Onsager's bound for Ac⁹⁺

In atomic units and in the continuum, 80 electrons around a fixed charge 89 have H = Σ (pᵢ²/2 − 89/rᵢ) + Σ 1/rᵢⱼ, with 3160 pairs. Bound the lowest energy E.

Final and intermediate bounds are rounded outwards (lower ones down, upper ones up), with their coefficients rounded in the safe direction. Gaps and percentages come from the printed numbers.

1. Bare shells. The repulsion is positive and can be dropped. The levels −7921/(2n²), with 2n² places each, fill as 2, 8, 18, 32, 20, so E ≥ −(7921/2)·(2 + 8/4 + 18/9 + 32/16 + 20/25) ≥ −34860.

2. Screened shells. Let v = δ/(e^(δr) − 1). Lowering the centrifugal 1/r² to v² + δv makes −89v solvable (Eckart), with levels −(89/n − nδ/2)²/2 for all ℓ < n. Once n²δ ≥ 178 a level counts as 0, which is higher. Their filled sum is at least
S = −(89 − δ/2)² − 4(89/2 − δ)² − 9(89/3 − 3δ/2)² − 16(89/4 − 2δ)² = −31684 + 2670δ − 177δ²/2, if δ ≥ 7.12, which unbinds n = 5 and leaves 20 of the 80 at zero energy.
A cloud with potential Q(1/r − v) turns p²/2 − 89/r into Q/89 of the screened operator plus 1 − Q/89 of the bare one, and each is filled separately.

3. Onsager's inequality. The kernel (1 − e^(−μr))/r < 1/r is positive definite, and completing its square about a potential u(r)/r with u(0) = 0 gives Σ 1/rᵢⱼ ≥ Σ u(rᵢ)/rᵢ − ½∫(u′² + u″²/μ²)dr − 40μ. For u = Q(1 − rv) the integral term is Q²(δ + δ³/(5μ²))(15 − π²)/36, and (15 − π²)/36 < 1/7. The best μ/δ is near (Q²/700)^(1/3). Here and below, the rows show the best Q from a scan of integers, and a few others.
Q = 40, μ = 1.3δ: E ≥ (40/89)S − (49/89)·34860 − (1600/7 + 1600/(35·1.3²) + 80·1.3/2)δ ≥ −33440 + 892.3δ − 39.78δ², at least −28440 for δ = 11.
Q = 60, μ = 1.7δ: E ≥ (60/89)S − (29/89)·34860 − (3600/7 + 3600/(35·1.7²) + 80·1.7/2)δ ≥ −32720 + 1182δ − 59.67δ², at least −26870 for δ = 9.9.
Q = 80, μ = 2.1δ: E ≥ (80/89)S − (9/89)·34860 − (6400/7 + 6400/(35·2.1²) + 80·2.1/2)δ ≥ −32010 + 1360δ − 79.56δ², at least −26200 for δ = 8.5.
Q = 88, μ = 2.2δ: E ≥ (88/89)S − (1/89)·34860 − (7744/7 + 7744/(35·2.2²) + 80·2.2/2)δ ≥ −31720 + 1400δ − 87.51δ², at least −26130 for δ = 8.

4. A trial state. For this bound, take the filling 1s² 2p⁶ 2s² 3d¹⁰ 3s² 3p⁶ 4f¹⁴ 4s² 4p⁶ 4d¹⁰ 5g¹⁸ 5s², which needn't be the atom's own. Average over determinants and drop exchange. By Newton's theorem each pair repels by at most ⟨1/r⟩ of its later member, so each subshell sees a point charge Z* and can be hydrogenic. Within a nodeless one there is a further factor 1 − C(4n, 2n)/16ⁿ, at most 5/8 for 1s, 0.73 for 2p, 0.78 for 3d, 0.81 for 4f and 0.83 for 5g. Some combination of hydrogenic 1s, 2s, 3s, 4s and 5s is orthogonal to the 1s, 2s, 3s and 4s already chosen, and serves as 5s with energy at most −Z*²/50; likewise for 2s, 3s, 3p, 4s, 4p and 4d.
1s²: Z* = 89 − 5/16 = 88.6875, energy −2·88.6875²/2 ≤ −7865
2p⁶: Z* = 89 − 2 − 2.5·0.73 = 85.175, energy −6·85.175²/8 ≤ −5441
2s²: Z* = 89 − 8 − 0.5 = 80.5, energy −2·80.5²/8 ≤ −1620
3d¹⁰: Z* = 89 − 10 − 4.5·0.78 = 75.49, energy −10·75.49²/18 ≤ −3165
3s²: Z* = 89 − 20 − 0.5 = 68.5, energy −2·68.5²/18 ≤ −521
3p⁶: Z* = 89 − 22 − 2.5 = 64.5, energy −6·64.5²/18 ≤ −1386
4f¹⁴: Z* = 89 − 28 − 6.5·0.81 = 55.735, energy −14·55.735²/32 ≤ −1359
4s²: Z* = 89 − 42 − 0.5 = 46.5, energy −2·46.5²/32 ≤ −135
4p⁶: Z* = 89 − 44 − 2.5 = 42.5, energy −6·42.5²/32 ≤ −338
4d¹⁰: Z* = 89 − 50 − 4.5 = 34.5, energy −10·34.5²/32 ≤ −371
5g¹⁸: Z* = 89 − 60 − 8.5·0.83 = 21.945, energy −18·21.945²/50 ≤ −173
5s²: Z* = 89 − 78 − 0.5 = 10.5, energy −2·10.5²/50 ≤ −4.4
The sum is −22378.4, and rounding up, E ≤ −22370.

Result: −26130 ≤ E ≤ −22370. Relative to the trial state's total binding, 22370, the gaps are 55.8% (no repulsion) and 16.8% (Onsager). Screening with Q = 88 closes 69.9% of the first gap.

Uncertified slack: at Q = 88 and δ = 8 the true one-particle levels are 1s² −3616, 2s² −670, 2p⁶ −665, 3s² −159, 3p⁶ −154, 3d¹⁰ −144, 4s² −22, 4p⁶ −18, 4d¹⁰ −10, 5s² −0.31, 5p⁶ −0.13, 6s² −0.096, 6p⁶ −0.056, 5d¹⁰ −0.056, 7s² −0.046, 7p⁶ −0.031. They sum to about −15499, against (88/89)S − (1/89)·34860 ≈ −16200, so step 2 loses 701. A numerical mean field with exchange gives −23705, which is 1335 below the trial bound. That leaves 1724 of the gap 3760 to Onsager's step and that estimate's own error.

Rescaling step 1 shows that a state with kinetic energy T has a nuclear attraction of at most 2√(34860T). In the state of energy E, T = −E ≥ 22370 by the virial theorem, and the repulsion is the attraction less 2T. That falls with T here, so ⟨Σ 1/rᵢⱼ⟩ ≤ 2√(34860·22370) − 2·22370 ≤ 11200.

Second case. Onsager's bound for Ts³⁷⁺. 80 electrons around a fixed charge 117 have H = Σ (pᵢ²/2 − 117/rᵢ) + Σ 1/rᵢⱼ, with 3160 pairs.

1. Bare shells. The levels −13689/(2n²), with 2n² places each, fill as 2, 8, 18, 32, 20, so E ≥ −(13689/2)·(2 + 8/4 + 18/9 + 32/16 + 20/25) ≥ −60240.

2. Screened shells. Their filled sum is at least
S = −(117 − δ/2)² − 4(117/2 − δ)² − 9(39 − 3δ/2)² − 16(117/4 − 2δ)² = −54756 + 3510δ − 177δ²/2, if δ ≥ 9.36, which unbinds n = 5 and leaves 20 of the 80 at zero energy.

3. Onsager's inequality. The kernel (1 − e^(−μr))/r < 1/r is positive definite, and completing its square about a potential u(r)/r with u(0) = 0 gives Σ 1/rᵢⱼ ≥ Σ u(rᵢ)/rᵢ − ½∫(u′² + u″²/μ²)dr − 40μ. The best μ/δ is near (Q²/700)^(1/3).
Q = 40, μ = 1.3δ: E ≥ (40/117)S − (77/117)·60240 − (1600/7 + 1600/(35·1.3²) + 80·1.3/2)δ ≥ −58370 + 892.3δ − 30.26δ², at least −51800 for δ = 15.
Q = 60, μ = 1.7δ: E ≥ (20/39)S − (19/39)·60240 − (3600/7 + 3600/(35·1.7²) + 80·1.7/2)δ ≥ −57430 + 1182δ − 45.39δ², at least −49740 for δ = 13.
Q = 80, μ = 2.1δ: E ≥ (80/117)S − (37/117)·60240 − (6400/7 + 6400/(35·2.1²) + 80·2.1/2)δ ≥ −56500 + 1360δ − 60.52δ², at least −48870 for δ = 11.
Q = 92, μ = 2.3δ: E ≥ (92/117)S − (25/117)·60240 − (8464/7 + 8464/(35·2.3²) + 80·2.3/2)δ ≥ −55930 + 1413δ − 69.59δ², at least −48760 for δ = 10.

4. A trial state.
1s²: Z* = 117 − 5/16 = 116.6875, energy −2·116.6875²/2 ≤ −13615
2p⁶: Z* = 117 − 2 − 2.5·0.73 = 113.175, energy −6·113.175²/8 ≤ −9606
2s²: Z* = 117 − 8 − 0.5 = 108.5, energy −2·108.5²/8 ≤ −2943
3d¹⁰: Z* = 117 − 10 − 4.5·0.78 = 103.49, energy −10·103.49²/18 ≤ −5950
3s²: Z* = 117 − 20 − 0.5 = 96.5, energy −2·96.5²/18 ≤ −1034
3p⁶: Z* = 117 − 22 − 2.5 = 92.5, energy −6·92.5²/18 ≤ −2852
4f¹⁴: Z* = 117 − 28 − 6.5·0.81 = 83.735, energy −14·83.735²/32 ≤ −3067
4s²: Z* = 117 − 42 − 0.5 = 74.5, energy −2·74.5²/32 ≤ −346
4p⁶: Z* = 117 − 44 − 2.5 = 70.5, energy −6·70.5²/32 ≤ −931
4d¹⁰: Z* = 117 − 50 − 4.5 = 62.5, energy −10·62.5²/32 ≤ −1220
5g¹⁸: Z* = 117 − 60 − 8.5·0.83 = 49.945, energy −18·49.945²/50 ≤ −898
5s²: Z* = 117 − 78 − 0.5 = 38.5, energy −2·38.5²/50 ≤ −59
The sum is −42521, and rounding up, E ≤ −42520.

Result: −48760 ≤ E ≤ −42520. Relative to the trial state's total binding, 42520, the gaps are 41.7% (no repulsion) and 14.7% (Onsager). Screening with Q = 92 closes 64.8% of the first gap.

Uncertified slack: at Q = 92 and δ = 10 the true one-particle levels are 1s² −6394, 2s² −1290, 2p⁶ −1284, 3s² −388, 3p⁶ −382, 3d¹⁰ −370, 4s² −121, 4p⁶ −116, 4d¹⁰ −106, 4f¹⁴ −89, 5s² −42, 5p⁶ −39, 5d¹⁰ −33, 5f² −24. They sum to about −33780, against (92/117)S − (25/117)·60240 ≈ −35287, so step 2 loses 1507. A numerical mean field with exchange gives −44780, which is 2260 below the trial bound. That leaves 2473 of the gap 6240 to Onsager's step and that estimate's own error.